Rotational levels of ³²S¹²⁷I⁺ up to J = 80

For the ³Σ⁻ state of ³²S¹²⁷I⁺, with electron spin ignored, let ρ = r/(2.235 Å) > 0 be the scaled bond length and z = 1 − 1/ρ. At rotational quantum number J, in cm⁻¹,

H_J = 0.1321(−d²/dρ² + J(J + 1)/ρ²) + V, V = 411600z² − 564000z³ − 540000z⁴ − 1386000z⁵ + 41000000z⁶.

The constant B = 0.1321 belongs to the reduced mass 25.538 u. V was fitted to B3LYP/def2-TZVPP energies from 2.04 to 2.52 Å (rms error 1 cm⁻¹ about its unrounded minimum) and made to keep a single well outside that range; the rounded numbers define H_J.

Bound the lowest eigenvalue E(J) for J ≤ 80, and the rotational constant B₀ = 0.1321⟨1/ρ²⟩ of the J = 0 state. All claims are about this model, not about experiment.

Bounds, including the coefficients of linear ones, the range of B₀'s percentage change and any figure marked "at least", are rounded outwards (lower ones down, upper ones up). Gaps and percentages come from the printed numbers.

By Sturm's theorem V ≥ 327380z² for all z < 1. The right side is Kratzer's potential, 327380/ρ² − 654760/ρ + 327380. Its 1/ρ² term joins the centrifugal one, leaving a Coulomb problem at any J. With g = 327380/0.1321 = 2478274.03 and n = ½ + √(g + (J + ½)²),

E(J) ≥ 327380·(1 − g/n²).

At J = 0, n = 1574.753564 and E ≥ 207.8; at J = 80, n = 1576.810339 and E ≥ 1060.8. The curve 329000(z − 0.0005)² − 1, also under V and with its own g = 2490537.47, gives a lower bound β on the next level when n is raised by 1.

Trial functions ρ^p exp(−bρ) have rational moments. For J = 0 take p = 1762 and b = 1760, so that (3524 − k)⟨zᵏ⁺¹⟩ = (4 − 2k)⟨zᵏ⟩ + k⟨zᵏ⁻¹⟩ and ⟨z⟩ = 0.00114, ⟨z²⟩ = 0.000284493, ⟨z³⟩ = 6.45×10⁻⁷, ⟨z⁴⟩ = 2.42×10⁻⁷, ⟨z⁵⟩ = 4.57×10⁻¹⁰ and ⟨z⁶⟩ = 3.43×10⁻¹⁰. The kinetic energy is 0.1321·1760²/3523 = 116.149 and ⟨V⟩ = 117.097 − 0.364 − 0.131 − 0.001 + 0.014. The sum ε, rounded up below, is an upper bound, and with the variance σ² Temple's lower bound is ε − σ²/(β − ε).

J | Kratzer's bound | p | b | ε | σ² | β | Temple's bound
0 | 207.8 | 1762 | 1760 | 232.77 | 44.4 | 622.9 | 232.65
20 | 263.3 | 1762.3 | 1760 | 288.13 | 44.2 | 678.1 | 288.01
40 | 424.1 | 1763 | 1760 | 448.86 | 44.2 | 838.6 | 448.74
60 | 690.2 | 1759.1 | 1755 | 714.71 | 44.4 | 1103.8 | 714.59
80 | 1060.8 | 1755.7 | 1750 | 1085.26 | 44.8 | 1473.4 | 1085.14

At J = 80 the gap between the bounds, relative to the rotational energy 852.5, is 2.9% with Kratzer's curve (300 ms) and 0.014% with Temple's (60 ms, given β). Mixing in the powers ρ^(p−2) to ρ^(p+2) gives [1085.224236, 1085.224273], or 4.3×10⁻⁶% (3 ms, given β, p and b), and with ρ^(p−4) to ρ^(p+4) the gap is 1.2×10⁻⁷% (5 ms). Those nine functions give 232.733873 ≤ E(0) ≤ 232.733874, 288.096175 ≤ E(20) ≤ 288.096176, 448.825401 ≤ E(40) ≤ 448.825402, 714.672412 ≤ E(60) ≤ 714.672413 and 1085.224267 ≤ E(80) ≤ 1085.224268.

H_J is linear in λ = J(J + 1), so E is a minimum of linear functions and concave in λ. It lies above the chord from λ = 0 to 6480, and below the line given by the J = 0 trial function, whose ⟨1/ρ²⟩ is 3520²/(3524·3523). For all 81 values of J at once,

232.733 + 0.131557λ ≤ E(J) ≤ 232.77 + 0.131838λ.

At J = 40 (λ = 1640) this reads 448.48648 ≤ E ≤ 448.98432. The chord loses 0.34 there, against 25 for Kratzer's curve.

B₀ is the slope at λ = 0, so it lies between the slopes of the chords on either side. The operator is just as well defined for the unphysical λ = ±¼. Thirteen functions give E ≥ 232.7009155189 at λ = −¼, E ≤ 232.7338737366 at 0 and E ≥ 232.7668319488 at ¼, so 0.131832848 ≤ B₀ ≤ 0.131832871. Zero-point motion thus changes the rotational constant of ³²S¹²⁷I⁺ by −0.2023% to −0.2022%. Dunham's first-order estimate, with ω = 2√(0.1321·411600) and a₁ = −564000/411600 − 2, is B + 3B²(1 + a₁)/ω = 0.13183392, too high by at least 1.0×10⁻⁶.

Concavity also makes the rigid rotor E(0) + B₀λ an upper bound. Its certified excess, beside the usual centrifugal estimate (0.1321²/411600)λ², is:

J | excess | estimate
20 | [0.007493, 0.007505] | 0.0074787
40 | [0.114341, 0.114382] | 0.114030
60 | [0.569683, 0.569770] | 0.56793
80 | [1.78646, 1.78662] | 1.78025

At J = 80 the estimate is too low by at least 0.0062.

Gaps and ratios use the printed bounds unless stated. Intermediate decimals and uncertified values are each rounded from full precision.